Casimir bounds for Cr₅Cu₅ as a 10-site fragment of the body-centred cubic lattice

Sites 1, 4, 5, 6, 8 are Cr³⁺ (s = 3/2); sites 2, 3, 7, 9, 10 are Cu²⁺ (s = 1/2). H = Σ J Sᵢ·Sⱼ over 13 bonds (model values, cm⁻¹):
J = 60 on 2–7, 3–7, 7–10
J = 10 on 1–4, 1–5, 3–9, 9–10
J = −10 on 1–2, 2–6, 3–8, 4–7, 4–9, 8–10
Bound E₀, the lowest of its 32,768 energies, by splitting H into solvable pieces.

Bounds are rounded outwards (lower ones down, upper ones up). Gaps, the slack and its shares come from the printed numbers.

If H is a sum of pieces, E₀ is at least the sum of their lowest eigenvalues. S(A) sums the spins on the sites A, so S(A)² = Σ s(s+1) + 2Σ Sᵢ·Sⱼ. Two such spins of sizes a and b, coupled to c (written a ⊗ b → c), have S(A)·S(B) = [c(c+1) − a(a+1) − b(b+1)]/2. Images are under (3 10).

Minimizing each bond, E₀ ≥ −6×10×(1/2)×(3/2) − 2×10×(3/2)×(3/2 + 1) − 3×60×(1/2)×(1/2 + 1) − 2×10×(1/2)×(1/2 + 1) = −270. That would need S₁·S(4,5) = −2×3.75 = −7.5, below its minimum −6.

A star is a site with some of its neighbours. A linear program shares the couplings among stars:
  60 S₇·S(2,3,10) ≥ −60×(1/2)×(3/2 + 1) = −75
  10 S₁·S(4,5) ≥ −10×(3/2)×(3 + 1) = −60
  10 S₉·S(3,10) ≥ −10×(1/2)×(1 + 1) = −10
  −10 S₁·S₂ ≥ −10×(3/2)×(1/2) = −7.5
  −10 S₂·S₆ ≥ −10×(1/2)×(3/2) = −7.5
  −10 S₃·S₈ ≥ −10×(1/2)×(3/2) = −7.5; likewise S₈·S₁₀
  −10 S₄·S₇ ≥ −10×(3/2)×(1/2) = −7.5
  −10 S₄·S₉ ≥ −10×(3/2)×(1/2) = −7.5
So E₀ ≥ −75 − 60 − 10 − 7.5 − 7.5 − 2×7.5 − 7.5 − 7.5 = −190. Bicliques such as S(3,10)·S(7,8,9) gain nothing.

Any state's mean energy bounds E₀ from above. A collinear state with 4, 5, 7, 9 down satisfies every bond and gives −2×22.5 − 3×15 − 6×7.5 − 2×2.5 = −140. In a coupled state Sᵢ acts as gᵢS(A) (projection theorem), with g = 1 at first. Joining A to B adds the energy K times the product S(A)·S(B), where K = Σ J gᵢgⱼ over the bonds between them:
  Align S(2,3,10) to 3/2: g = 1/3.
  Align S(4,5) to 3: g = 1/2.
  Align S(6,8) to 3: g = 1/2.
  S(2,3,10) with S₇, 3/2 ⊗ 1/2 → 1: product (2 − 3.75 − 0.75)/2 = −1.25, K = 3×60×(1/3) = 60, energy −75; g scales by (3.75 − 1.25)/2 = 5/4 and −1/4.
  S₁ with S(4,5), 3/2 ⊗ 3 → 3/2: product (3.75 − 3.75 − 12)/2 = −6, K = 2×10×(1/2) = 10, energy −60; g scales by (3.75 − 6)/3.75 = −3/5 and 8/5.
  S(1,4,5) with S₉, 3/2 ⊗ 1/2 → 2: product (6 − 3.75 − 0.75)/2 = 0.75, K = −10×(4/5) = −8, energy −6; g scales by (3.75 + 0.75)/6 = 3/4 and 1/4.
  S(2,3,7,10) with S(6,8), 1 ⊗ 3 → 4: product (20 − 2 − 12)/2 = 3, K = −3×10×(5/12)×(1/2) = −6.25, energy −18.75; g scales by (2 + 3)/20 = 1/4 and 3/4.
  S(1,4,5,9) with S(2,3,6,7,8,10), 2 ⊗ 4 → 2: product (6 − 6 − 20)/2 = −10, K = −10×(−9/20)×(5/48) − 10×(−1/16)×(3/5) + 2×10×(5/48)×(1/4) = 131/96, energy −655/48.
So E₀ ≤ −75 − 60 − 6 − 18.75 − 655/48 = −8323/48, with S = 2.

method | certified E₀ | relative gap to −178.23
13 bonds | ≥ −270.00 | 51%
+ 36 stars | ≥ −190.00 | 6.6%
+ 8 bicliques | ≥ −190.00 | 6.6%
+ mixtures of S(A)², S(B)², S(A)·S(B) (1 s) | ≥ −190.00 | 6.6%
SDP, ⟨O†O⟩ ≥ 0 for O linear in the spins (37 moments, <0.1 s) | ≥ −325.63 | 83%
SDP, O quadratic (626 moments, 0.3 s) | ≥ −178.73 | 0.28%
collinear | ≤ −140.00 | 21%
coupled | ≤ −173.39 | 2.7%
diagonalization (blocks ≤ 970, 0.7 s) | −178.24 to −178.23 | 0

Uncertified ⟨Sᵢ·Sⱼ⟩, averaged over images, in the ground state (coupled state in brackets): 0.64 (0.47) on 1–2, −2.88 (−3.00) on 1–4, −3.05 (−3.00) on 1–5, 0.65 (0.63) on 2–6, −0.40 (−0.42) on 2–7, −0.41 (−0.42) on 3–7, 0.66 (0.63) on 3–8, −0.35 (−0.26) on 3–9, 0.57 (0.38) on 4–7, 0.70 (0.60) on 4–9. The last split's slack, −178.23 + 190 = 11.77, divides among its pieces by how far their means in that state (from unrounded correlations) exceed their minima:
piece | mean | minimum | share with images
10 S₉·S(3,10) | −6.96 | −10 | 26%
−10 S₄·S₇ | −5.67 | −7.5 | 16%
60 S₇·S(2,3,10) | −73.2 | −75 | 15%
−10 S₃·S₈ | −6.62 | −7.5 | 15%
−10 S₁·S₂ | −6.36 | −7.5 | 10%
−10 S₂·S₆ | −6.54 | −7.5 | 8%
10 S₁·S(4,5) | −59.30 | −60 | 6%
−10 S₄·S₉ | −6.95 | −7.5 | 5%
Rounding makes the shares total 101%.

Diagonalization finds S = 2 for the ground state. It puts other total spins, led by 3, above −175.51, so at least 2.72 cm⁻¹ higher.